Twelve spin-½ electrons on Haldane's sphere at 2l = 7 with V₁ repulsion, total spin 0

N = 12 spin-½ electrons share the 8 orbitals of one Landau level on a sphere, a finite shell with l = 7/2. That is one flux quantum below the value 2l = (3/4) N − 1 of the singlet ν = 4/3 state. With n_m the number of pairs of angular momentum 2l − m (spin triplets for odd m, singlets otherwise), and Haldane's pseudopotentials V_m as coefficients,
H = n₁.
Bound the lowest energy E with total spin S = 0.

After allowing for any numerical error, bounds are rounded outwards (lower ones down, upper ones up), and the certificate's constant down. Gaps come from the printed numbers.

The 8 numbers n_m ≥ 0 sum to 66, of which S(S + 1)/2 + 3N(N − 2)/8 = 45 are triplets. Spread evenly over the pair states they give 20.89286, the mean energy of all 336 states with S = S_z = 0. The best S = 0 vector in 72 occupation states (40 ms) gives E ≤ 19.50001. Gaps to the upper bound are given as shares of the 1.39285 gained below that mean.

Minimizing ⟨H⟩ over mean n_m, under conditions that every state obeys, bounds E from below. The rank-k density multipole has the square G_k = 12 + 2 Σ R_k(m) n_m ≥ 0, where the 6j symbol in R_k(m) = 8(−1)^m{7/2 7/2 7−m; 7/2 7/2 k} makes it a polynomial in x = (7 − m)(8 − m)/31.5 − 1: R₁ = x, R₂ = (63 x² + 2 x − 21)/40. The spin density gives G′_k = 36 + 2 (Σ_triplet − 3 Σ_singlet) R_k n_m ≥ 0. The four holes form h_m = n_m − (1/2) w_m ≥ 0 pairs in a channel of w_m states, so n₀ ≥ 15/2, n₁ ≥ 39/2, n₂ ≥ 11/2 and so on.
The G_k with k ≤ 4 leave the bound at the trivial 0.
With G₁, …, G₅ alone, the minimum 0.45454 has n₀ = 21, n₁ = 5/11, n₃ = 336/11 and n₅ = 14, where R₅ ≈ 0.016, −0.124, −0.446, 0.524 and G₁ = G₅ = 0.
With G₁, …, G₆ alone, the minimum 6.04212 has n₀ = 21, n₁ ≈ 6.042129, n₃ ≈ 18.46, n₅ ≈ 15.18 and n₇ ≈ 5.32, where R₆ ≈ 0.002, −0.026, −0.333, −0.333, 1.000 and G₁ = G₅ = G₆ = 0.
With G₁, …, G₇ alone, the minimum 13.11818 has n₀ = 753/55, n₁ ≈ 13.11818, n₂ = 23/30, n₃ ≈ 20.44, n₄ ≈ 6.54, n₅ = 362/35 and n₇ = 1.1, where R₇ ≈ 0.0002, −0.002, 0.016, −0.071, 0.212, −0.467, −1.000 and G₁ = G₄ = G₅ = G₆ = G₇ = 0.
Each row gives the bound, and the multipole that its minimum violates most (relative to its constant term), both from unrounded n_m.
conditions | E ≥ | gap | worst multipole | time
G_k, k ≤ 4 | 0.00000 | 1400% | G′₁ = −107 | <1 ms
G_k, k ≤ 5 | 0.45454 | 1367% | G′₁ = −107 | 1 ms
G_k, k ≤ 6 | 6.04212 | 966% | G′₁ = −107 | 1 ms
G_k, k ≤ 7 | 13.11818 | 458% | G′₁ = −28 | 1 ms
all G_k, G′_k | 16.02932 | 249% | all ≥ 0 | 2 ms
+ holes | 19.50000 | 0.00072% | all ≥ 0 | 5 ms

A rounded certificate for the full linear program subtracts
h₁
from H, leaving the constant 19.5000000 and pair energies ≥ 0.0000000. So E ≥ 0 + 19.5000000 ≥ 19.50000.

In all, 19.50000 ≤ E ≤ 19.50001.

The mean n_m at each optimum, and the structure factor from all the unrounded n_m (uncertified):
m | x | spread evenly | linear program | best trial
0 | 0.78 | 8.75 | 8.44 | 8.48
1 | 0.33 | 20.89 | 19.50 | 19.50
2 | −0.05 | 6.42 | 5.83 | 6.65
3 | −0.37 | 14.46 | 16.50 | 15.58
4 | −0.62 | 4.08 | 3.50 | 4.14
5 | −0.81 | 8.04 | 7.50 | 8.07
6 | −0.94 | 1.75 | 3.23 | 1.72
7 | −1.00 | 1.61 | 1.50 | 1.85
G_k/12 for k = 1, …, 7, linear program: 0, 0.44, 0.41, 0.53, 0.12, 0.08, 0.52.
Best trial: 0.09, 0.33, 0.47, 0.46, 0.24, 0.31, 0.26.

The same conditions, spin by spin:
S | E ≥ | E ≤
0 | 19.50000 | 19.50001
1 | 19.50000 | 19.50001
2 | 20.09090 | 20.68182
The ground state must have S = 0 or 1. A Zeeman term −B S_z forces S = 2 when B > 1.18182, and can't when 0 ≤ B < 0.59089.